Beyond T2 with three-electron density matrices: FPB⁻, (8e, 7o)

The model geometry is Cs, with these bond lengths in Å: B–P 1.85; P–F 1.70. Angle: F–P–B 103°. H is the Coulomb Hamiltonian of 8 electrons in the 7 natural orbitals of a ¹A′ CASSCF/def2-SVP solution, with 11 inner orbitals (9 a′, 2 a″) kept full. This finite model is defined by its integrals in double precision, and its lower bounds say nothing about the continuum.

Orbitals (Cs labels; main atomic weights):
1 (a′): on P; P 3s 48%, P 3p 45%
2 (a′): σ(P–F); F 2p 74%, P 3p 20%
3 (a″): π(B–P); P 3p 68%, B 2p 30%
4 (a′): on B; B 2s 67%, B 2p 29%
5 (a′): B 2p
6 (a″): π*(B–P); B 2p 66%, P 3p 30%
7 (a′): σ*(P–F); P 3p 52%, F 2p 14%, non-valence 22%

The determinant Φ with occupations |2222000⟩ lies at −464.5544 hartree. E is H's lowest singlet eigenvalue, in millihartree (mEh) from there, and −E will be called the correlation energy. How much of the gap that the two-electron conditions leave do the four three-electron conditions close, and which of them matter?

Energy bounds are rounded outwards (lower ones down, upper ones up). The gaps and percentages that follow come from the printed numbers.

⟨H⟩ is linear in the one- and two-electron density matrices (the moments), so its minimum under conditions that every state obeys is a lower bound, here certified in interval arithmetic. The minimizing moments are called the optimum. With annihilators a, occupations n = a†a and their total N, ⟨B†B⟩ ≥ 0 for any linear combination B of monomials aa (D), a†a† (Q) or a†a (G). For aaa (T1) or a†aa (T2), the three-electron terms cancel in ⟨B†B + BB†⟩ ≥ 0. The moments are spin-invariant, and obey the sum rules ⟨X(N − 8)⟩ = ⟨XS_z⟩ = 0 for X = 1 or a†a.

Full CI (260 ¹A′ functions) gives a state Ψ with the leading weights |2222000⟩ 0.913, |2220200⟩ 0.040, |2202020⟩ 0.027, |2022002⟩ 0.0091, |2220020⟩ 0.0042, |2200220⟩ 0.0014. Ψ proves E ≤ −61.3819 and is numerically exact, so a lower bound's gap to that is its own slack. With two-electron moments alone:
conditions | E ≥ | gap | gap over −E | seconds
DQG | −66.67 | 5.2881 | 8.6% | 0.4
DQG+T1 | −62.448 | 1.0661 | 1.7% | 0.8
DQG+T1+T2 | −61.4354 | 0.0535 | 0.087% | 3.6

T1 and T2 each ask only that a sum of two squares be positive. With three-electron moments as further unknowns, each square can be held positive alone: ⟨B†B⟩ ≥ 0 for B of type aaa (D3) and a†a†a† (Q3), which add up to T1, and a†aa (E3) and a†a†a (F3), which add up to T2. The sum rules, now also with X = a†a†aa, tie the 56 electron triples to the 28 pairs. The unknowns grow from 365 to 3,903, and the new conditions are matrices of these sizes, by spatial symmetry.
operators | a′ | a″
D3, Q3, spin 1/2 | 60 | 52
D3, Q3, spin 3/2 | 15 | 20
E3, F3, spin 1/2 | 185 | 158
E3, F3, spin 3/2 | 75 | 72

Each line below adds some of them to DQG+T1+T2. An eigenvalue is the least value of a condition's mean square over B with coefficients of norm 1, and the last column has those below −10⁻⁵ of the conditions left out, at the optimum found. That optimum is uncertified. Its three-electron moments do not enter ⟨H⟩ and need not be unique, so one violated inequality can sometimes be mended at no cost, even where the whole condition cannot.
added | E ≥ | gap over −E | share of the DQG+T1+T2 gap closed | seconds | eigenvalues
D3 and Q3 | −61.4353 | 0.087% | 0.2% | 86 | E3 −0.0037, F3 −0.0038
E3 | −61.4183 | 0.059% | 32% | 89 | Q3 −0.00046, F3 −0.00060
F3 | −61.3946 | 0.021% | 76% | 69 | D3 −0.00030, E3 −0.00038
E3 and F3 | −61.3865 | 0.0075% | 91% | 91 | –
all four | −61.3855 | 0.0059% | 93% | 83 | –

With D3 and Q3, the optimum violates F3, for example on orbitals 2 [σ(P–F)], 3 [π(B–P)], 4 [on B], 5 [B 2p], 6 [π*(B–P)] and 7 [σ*(P–F)]. Take B₁ = a†₅↑a†₆↑a₄↑, B₂ = a†₄↓a†₆↑a₅↓ and B₃ = a†₂↑a†₃↑a₇↑.
rounded mean of | Ψ | optimum
B₁†B₁ = n₄↑(1−n₅↑)(1−n₆↑) = n₄↑ − n₄↑n₅↑ − n₄↑n₆↑ + n₄↑n₅↑n₆↑ | 0.9228 | 0.9227
B₂†B₂ = (1−n₄↓)n₅↓(1−n₆↑) | 0.0402 | 0.0402
B₃†B₃ = (1−n₂↑)(1−n₃↑)n₇↑ | 0.0003 | 0.0004
B₁†B₂ = (1−n₆↑)a†₄↑a†₄↓a₅↓a₅↑ | −0.1921 | −0.1918
B₁†B₃ = a†₄↑a₆↑a₅↑a†₂↑a†₃↑a₇↑ = a†₂↑a†₃↑a†₄↑a₇↑a₆↑a₅↑ | 0.0000 | 0.0071
B₂†B₃ = a†₅↓a₆↑a₄↓a†₂↑a†₃↑a₇↑ = a†₂↑a†₃↑a†₅↓a₇↑a₆↑a₄↓ | 0.0000 | 0.0003
For B = B₁ + 4B₂ − 4B₃, the last column gives ⟨B†B⟩ = 0.9227 + 16×0.0402 + 16×0.0004 − 8×0.1918 − 8×0.0071 − 32×0.0003 = −0.0285, against 0.0340 in Ψ. T2 lets this pass, because the optimum's ⟨BB†⟩ is about 16, which makes up for it. Imposing this 3×3 block alone gains next to nothing.

With E3, the optimum violates F3, for example on orbitals 1 [on P], 3 [π(B–P)], 4 [on B], 5 [B 2p] and 7 [σ*(P–F)]. Take B₁ = a†₃↑a†₅↑a₄↓, B₂ = a†₄↑a†₅↑a₃↓ and B₃ = a†₁↑a†₃↑a₇↓.
rounded mean of | Ψ | optimum
B₁†B₁ = (1−n₃↑)n₄↓(1−n₅↑) = n₄↓ − n₃↑n₄↓ − n₄↓n₅↑ + n₃↑n₄↓n₅↑ | 0.028350 | 0.028361
B₂†B₂ = n₃↓(1−n₄↑)(1−n₅↑) | 0.004555 | 0.004537
B₃†B₃ = (1−n₁↑)(1−n₃↑)n₇↓ | 0.000010 | 0.000026
B₁†B₂ = −(1−n₅↑)a†₄↑a†₄↓a₃↓a₃↑ | −0.010796 | −0.010739
B₁†B₃ = (1−n₃↑)a†₁↑a†₄↓a₇↓a₅↑ | 0.000038 | 0.000111
B₂†B₃ = a†₃↓a₅↑a₄↑a†₁↑a†₃↑a₇↓ = a†₁↑a†₃↑a†₃↓a₇↓a₅↑a₄↑ | −0.000018 | 0.000122
For B = B₁ + 3B₂ − 9B₃, the last column gives ⟨B†B⟩ = 0.028361 + 9×0.004537 + 81×0.000026 − 6×0.010739 − 18×0.000111 − 54×0.000122 = −0.001720, against 0.005667 in Ψ. T2 lets this pass, because the optimum's ⟨BB†⟩ is about 78, which makes up for it. Imposing this 3×3 block alone gains next to nothing.

With F3, the optimum violates E3, for example on orbitals 2 [σ(P–F)], 3 [π(B–P)], 4 [on B], 5 [B 2p], 6 [π*(B–P)] and 7 [σ*(P–F)]. Take B₁ = a†₆↓a₄↓a₄↑, B₂ = a†₆↓a₅↓a₅↑, B₃ = a†₃↓a₂↓a₂↑ and B₄ = a†₃↓a₇↓a₇↑.
rounded mean of | Ψ | optimum
B₁†B₁ = n₄↑n₄↓(1−n₆↓) = n₄↑n₄↓ − n₄↑n₄↓n₆↓ | 0.92372 | 0.92370
B₂†B₂ = n₅↑n₅↓(1−n₆↓) | 0.04019 | 0.04019
B₃†B₃ = n₂↑n₂↓(1−n₃↓) | 0.02965 | 0.02965
B₄†B₄ = (1−n₃↓)n₇↑n₇↓ | 0.00034 | 0.00035
B₁†B₂ = (1−n₆↓)a†₄↑a†₄↓a₅↓a₅↑ | −0.19208 | −0.19211
B₁†B₃ = a†₄↑a†₄↓a₆↓a†₃↓a₂↓a₂↑ = −a†₃↓a†₄↑a†₄↓a₆↓a₂↓a₂↑ | 0.00005 | 0.00007
B₁†B₄ = a†₄↑a†₄↓a₆↓a†₃↓a₇↓a₇↑ = −a†₃↓a†₄↑a†₄↓a₇↓a₇↑a₆↓ | 0.00022 | 0.00014
B₂†B₃ = a†₅↑a†₅↓a₆↓a†₃↓a₂↓a₂↑ = −a†₃↓a†₅↑a†₅↓a₆↓a₂↓a₂↑ | −0.00012 | −0.00010
B₂†B₄ = a†₅↑a†₅↓a₆↓a†₃↓a₇↓a₇↑ = −a†₃↓a†₅↑a†₅↓a₇↓a₇↑a₆↓ | −0.00003 | −0.00032
B₃†B₄ = (1−n₃↓)a†₂↑a†₂↓a₇↓a₇↑ | −0.00302 | −0.00305
For B = B₁ + 5B₂ + B₃ + 7B₄, the last column gives ⟨B†B⟩ = 0.92370 + 25×0.04019 + 0.02965 + 49×0.00035 − 10×0.19211 + 2×0.00007 + 14×0.00014 − 10×0.00010 − 70×0.00032 − 14×0.00305 = −0.00985, against 0.01158 in Ψ. T2 lets this pass, because the optimum's ⟨BB†⟩ is about 46, which makes up for it. Imposing this 4×4 block alone gains next to nothing.

The optima can be compared with Ψ. In this selection, n with no arrow counts both spins.
rounded mean of | Ψ | all four | DQG+T1+T2 | DQG
n₁ | 1.996 | 1.996 | 1.996 | 1.992
n₂ | 1.978 | 1.978 | 1.978 | 1.976
n₃ | 1.940 | 1.940 | 1.939 | 1.925
n₄ | 1.907 | 1.907 | 1.907 | 1.897
n₅ | 0.086 | 0.086 | 0.086 | 0.101
n₆ | 0.072 | 0.072 | 0.072 | 0.084
n₇ | 0.022 | 0.022 | 0.022 | 0.024
a†₅↑a†₅↓a₄↓a₄↑ | −0.199 | −0.199 | −0.199 | −0.200
a†₆↑a†₆↓a₃↓a₃↑ | −0.167 | −0.167 | −0.167 | −0.172
a†₇↑a†₇↓a₂↓a₂↑ | −0.099 | −0.099 | −0.099 | −0.100

So −61.3855 ≤ E ≤ −61.3819. The three-electron conditions divide the gap by about 0.0535/0.0036 = 15, for 23 times the run time.